Delsarte–Yudin bounds for 39 axes on ℝP¹² with the Coulomb repulsion 1/r

N = 39 undirected axes in ℝ¹³ act as classical particles. Two at an angle θ have the distance r = sin θ. The energy E sums 1/r over all 741 pairs, and E₀ is its minimum.

Bounds are rounded outwards (lower ones down, upper ones up). Gaps come from the printed bounds.

With t = cos²θ, a pair has f(t) = 1/(1 − t)^(1/2). The zonal polynomials of ℝP¹² are P₁ = (13t − 1)/12, P₂ = (85t² − 30t + 1)/56, P₃ = (2261t³ − 1615t² + 255t − 5)/896, P₄ = (10925t⁴ − 12236t³ + 3990t² − 380t + 5)/2304, … By the addition theorem, each structure factor S_k = 1 + (2/39) Σ_pairs P_k(t) is a sum of squares. For h = Σ c_k P_k,
E = 760.5 c₀ − 19.5 h(1) + Σ_pairs (f − h) + 19.5 Σ_(k≥1) c_k S_k,
so E₀ ≥ 760.5 c₀ − 19.5 h(1) if h ≤ f and c₁, c₂, … ≥ 0.

Where should h touch f? The uniform moments are ⟨t^j⟩ = 1/13, 1/65, … If S₁ to S_m vanished, a particle's 38 partners would have Σ t^j = 39⟨t^j⟩ − 1 = 2, −2/5, … up to j = m. Rule m, the Gauss or Radau quadrature for these sums, puts w partners at each root t of a polynomial. As f's derivatives are nonnegative, its Hermite interpolant there is an h ≤ f. Each has c_k ≥ 0, and proves E₀ ≥ 19.5 Σ w f. The last column is the rule's own 1 + Σ w P_(m+1)(t), which no real configuration can make negative. All entries are calculated from the unrounded t and w.
m | polynomial | t (w) | f(t) | lower bound | S_(m+1)
1 | 19t − 1 | 1/19 (38) | 1.027 | 761.305 | 0.77
At m = 2, the rule has a root outside (0, 1). Rule 1 has S₃ = 1.2, S₄ = 0.91, S₅ = 1.0, S₆ = 0.98, S₇ = 1.0, and nothing negative up to k = 12, so by duality those degrees add nothing.

The tangent at t = 0.05 is, to 6 decimals,
h = 1.025978 + 0.539989(t − 0.05)
= 0.998979 + 0.539989t
= 1.040517 + 0.498451 P₁.
Here f − h = (t − 0.05)² f⁽²⁾(ξ)/2 ≥ 0, h(1) = 1.538968 and E₀ ≥ 761.30.

The best of 1000 numerical descents has, numerically, 39 inequivalent sites, with t from 1×10⁻⁵ to 0.099. Its verified energy gives 761.305 ≤ E₀ ≤ 761.426. Random positions average 775.41, so the correlation energy (the amount that the upper bound saves) is 13.98. Relative to the correlation energy, the gap is 0.87% at degree 1.

Of the remaining gap of 0.121, Σ (f − h) supplies 97.9% (all shares are uncertified, and from unrounded values). Here the trial's pairs are assigned to the relaxed optimum's nearest shell in t:
r | partners, relaxed | partners, trial | share of gap
0.973 | 38.0 | 38 | 97.9%
The S_k supply 2.1%. Forbidding P_k at degree 1 adds the last column to the relative gap. A 0 means zero within the solvers' tolerance.
k | c_k | relaxed S_k | trial S_k | share of gap | loss
1 | 0.501 | 0 | 0.00026 | 2.1% | 145%

No slack term can exceed the gap, so a ground state has every r ≥ 0.72 (by interval bounds on the last f − h; the trial's least is 0.949) and S₁ ≤ 0.121/(19.5c₁) ≤ 0.013.